A massless particle in a Gaussian shell: local-energy bounds for a nonlocal operator

In the continuum in three dimensions (ħ = c = 1), H = |p| + V(r), where |p| = √(−∇²) and V = −2e^(−(r − 2)²). Bound the lowest level E for ℓ = 0 and ℓ = 1. Gaps are relative to the binding energy.

Bounds are rounded outwards (lower ones down, upper ones up). Gaps come from the printed numbers.

Dividing out r^ℓ turns each sector into the radial problem in D = 3 + 2ℓ dimensions. The kernel of |p| is negative off the diagonal, so Barta's inequality survives: E ≥ inf L, with L = V + (|p|ψ)/ψ, for any positive ψ. Take ψ = z^h Q(z), with z = a²/(a² + r²), h = (D + 1)/2 and a polynomial Q. Since z^h is the Poisson kernel, |p| acts on it by a derivative in a, and further derivatives give |p|z^(h+j) = z^h Tⱼ(z)/a, with T₀ = 2hz − 1 and Tⱼ₊₁ = Tⱼ + [Tⱼ/2 − (1 − z)(hTⱼ + zTⱼ′)]/(h + j). For each number of terms, a is chosen anew and linear programs choose Q, which is rounded to integers, and interval arithmetic proves each infimum. The tables show L at a few radii, the Ritz upper bound from the same functions, and the gap between the two bounds.

For ℓ = 0, D = 3, and the recursion starts with T₀ = −1 + 4z, T₁ = −1/4 − 2z + 6z², T₂ = −1/8 − z/2 − 3z² + 8z³ and T₃ = −5/64 − z/4 − 3z²/4 − 4z³ + 10z⁴.
- a = 3 and Q = 1 give L = V + (−1 + 4z)/3 ≥ −1.43, tightest at r ≈ 2.1. This ψ has ⟨|p|⟩ = 1/2 and ⟨V⟩ ≈ −1.03586.
- a = 2 and Q = 5 − 4z give L = V + (−2 + 14z − 12z²)/Q ≥ −1.36, tightest at r ≈ 2.1.
- a = 1.5 and Q = 8 − 18z + 11z² give L = V + (−39 + 500z − 1128z² + 704z³)/(12Q) ≥ −1.24, tightest at r ≈ 2.1.
- a = 2 and Q = 1 + 15z − 36z² + 21z³ give L = V + (−121 − 848z + 11664z² − 23808z³ + 13440z⁴)/(128Q) ≥ −1.15, tightest at r ≈ 2.1.
- a = 2.5 and Q = 117 − 1072z + 3823z² − 6246z³ + 4750z⁴ − 1370z⁵ give L ≥ −0.96, tightest at r ≈ 1.1 and 2.1.
terms | L(0.4) | L(1.2) | L(2.5) | L(5) | L(12) | lower | upper | gap | lower bound's time
1 | 0.822 | −0.238 | −1.104 | 0.019 | −0.255 | −1.43 | −0.5358 | 111% | 8 ms
2 | 0.163 | −0.177 | −1.082 | −0.067 | −0.333 | −1.36 | −0.6387 | 89% | 0.2 s
3 | 1.708 | −0.599 | −0.988 | −0.064 | −0.341 | −1.24 | −0.6836 | 69% | 0.2 s
4 | 1.499 | −0.835 | −0.898 | −0.236 | −0.769 | −1.15 | −0.7728 | 47% | 0.2 s
6 | −0.462 | −0.921 | −0.826 | 0.027 | 0.026 | −0.96 | −0.7939 | 21% | 2.1 s
With up to eight terms Ritz reaches −0.8046, which leaves a gap of 19% of the binding energy, itself about 0.807.

For ℓ = 1, D = 5, and the recursion starts with T₀ = −1 + 6z, T₁ = −1/6 − 2z + 8z², T₂ = −1/16 − 3z/8 − 3z² + 10z³ and T₃ = −1/32 − 3z/20 − 3z²/5 − 4z³ + 12z⁴.
- a = 3 and Q = 1 give L = V + (−1 + 6z)/3 ≥ −0.98, tightest at r ≈ 2.1. This ψ has ⟨|p|⟩ = 5/6 and ⟨V⟩ ≈ −1.084134.
- a = 1.5 and Q = 5 − 13z + 9z² give L = V + (−163 + 2526z − 6288z² + 4320z³)/(72Q) ≥ −0.81, tightest at r ≈ 2.2.
- a = 2 and Q = 1 + 9z − 25z² + 16z³ give L = V + (−115 − 402z + 10992z² − 25120z³ + 15360z⁴)/(160Q) ≥ −0.76, tightest at r ≈ 2.1.
- a = 3 and Q = 4 + 155z − 1191z² + 3161z³ − 3465z⁴ + 1345z⁵ give L ≥ −0.58, tightest at r ≈ 2.2 and 3.6.
- With two terms the search removed under 15% of the error, so no bound is listed.
terms | L(0.4) | L(1.2) | L(2.5) | L(5) | L(12) | lower | upper | gap | lower bound's time
1 | 1.477 | 0.336 | −0.711 | 0.196 | −0.216 | −0.98 | −0.2508 | 156% | 10 ms
3 | 4.358 | −0.434 | −0.637 | 0.018 | −0.363 | −0.81 | −0.3934 | 89% | 0.2 s
4 | 3.604 | −0.568 | −0.556 | −0.075 | −0.604 | −0.76 | −0.4432 | 68% | 0.3 s
6 | 2.937 | −0.517 | −0.505 | 0.333 | −0.154 | −0.58 | −0.4613 | 25% | 1.1 s
With up to eight terms Ritz reaches −0.4647, which leaves a gap of 25% of the binding energy, itself about 0.466.

The step from ℓ = 0 to ℓ = 1 is between 0.22 and 0.50.